Bazley's bounds for two particles on a 3-sphere, with inverse-quartic repulsion

Two spin-½ fermions on the surface of a 3-sphere in ℝ⁴ have H = −½(∇₁² + ∇₂²) + V, with V = 3/r⁴ along the chord r, for unit radius. E is the lowest level of symmetry ³Dᵉ, whose states are functions of r times x₁y₁ − x₂y₂.

Bounds are rounded outwards (lower ones down, upper ones up); a tiny safety margin can shift even round values. Gaps and other percentages come from the printed numbers.

Write the state as f(r) times the free state with orbital momenta 0 and 2. On f, H = 4 + K + V, and means ⟨…⟩ have the weight r⁴(4 − r²)^(3/2) on [0, 2]. Here Krᵏ = ¼k(k + 8) rᵏ − k(k + 3) rᵏ⁻², so Kr² = −10 + 5r². ⟨Krᵏ⟩ = 0 gives ⟨r⁻⁴⟩ = 1, ⟨r⁻²⟩ = 2/3, ⟨r²⟩ = 2, ⟨r⁴⟩ = 14/3, ⟨r⁶⟩ = 12 and ⟨r⁸⟩ = 33.

K has eigenfunctions f₀ = 1 and f₁ = 1 − (1/2)r², at 0 and 5, and ⟨f₁²⟩ = ⟨1 − r² + (1/4)r⁴⟩ = 1 − 2 + 7/6 = 1/6. If P projects on the first n, Schwarz's inequality gives Bazley's V ≥ P(PV⁻¹P)⁻¹P. K plus this smaller operator is an n × n matrix with all other levels untouched, so its levels are lower bounds. V⁻¹ = r⁴/3 needs
⟨f₀|r⁴|f₀⟩ = ⟨r⁴⟩ = 14/3
⟨f₀|r⁴|f₁⟩ = ⟨r⁴ − (1/2)r⁶⟩ = 14/3 − 6 = −4/3
⟨f₁|r⁴|f₁⟩ = ⟨r⁴ − r⁶ + (1/4)r⁸⟩ = 14/3 − 12 + 33/4 = 11/12.
Normalized, V⁻¹ ≈ [[1.556, −1.089], [−1.089, 1.833]], which is inverted before rounding.
n = 1 gives the level 3/(14/3) ≈ 0.643 < 5, so E − 4 ≥ 0.642.
For n = 2, inverting and adding K gives [[1.100, 0.653], [0.653, 5.933]], with lowest eigenvalue 3.5165 − √(2.4165² + 0.653²) ≈ 1.013 < 12, so E − 4 ≥ 1.013.

From above, ⟨1/r⁴ − (1/2)/r²⟩ = 1 − 1/3 = 2/3 and ⟨1/r⁴ − 1/r² + 1/4⟩ = 1 − 2/3 + 1/4 = 7/12 give the Ritz matrix [[3.000, 4.899], [4.899, 15.500]], with lowest eigenvalue 9.25 − √(6.25² + 4.899²) ≈ 1.309. Here are the bounds on E − 4, with gaps relative to V's shift of this level, about 1.20.
n | lower | upper | gap
1 | 0.642 | 3.001 | 197%
2 | 1.013 | 1.309 | 25%
4 | 1.181 | 1.199 | 1.5%
8 | 1.19567 | 1.19661 | 0.078%
16 | 1.195835 | 1.195848 | 0.0011%
32 | 1.195845703 | 1.195845736 | 2.8×10⁻⁶%
The last step divides the gap by 0.0011/(2.8×10⁻⁶) ≈ 393, and 86% of the rest is the lower bound's, measured from the middle of the final enclosure. Inner projections and Rayleigh–Ritz on 24 powers of r, odd ones included (0.26 s), give 1.19584573102 ≤ E − 4 ≤ 1.19584573147. Altogether 5.19584573102 ≤ E ≤ 5.19584573147.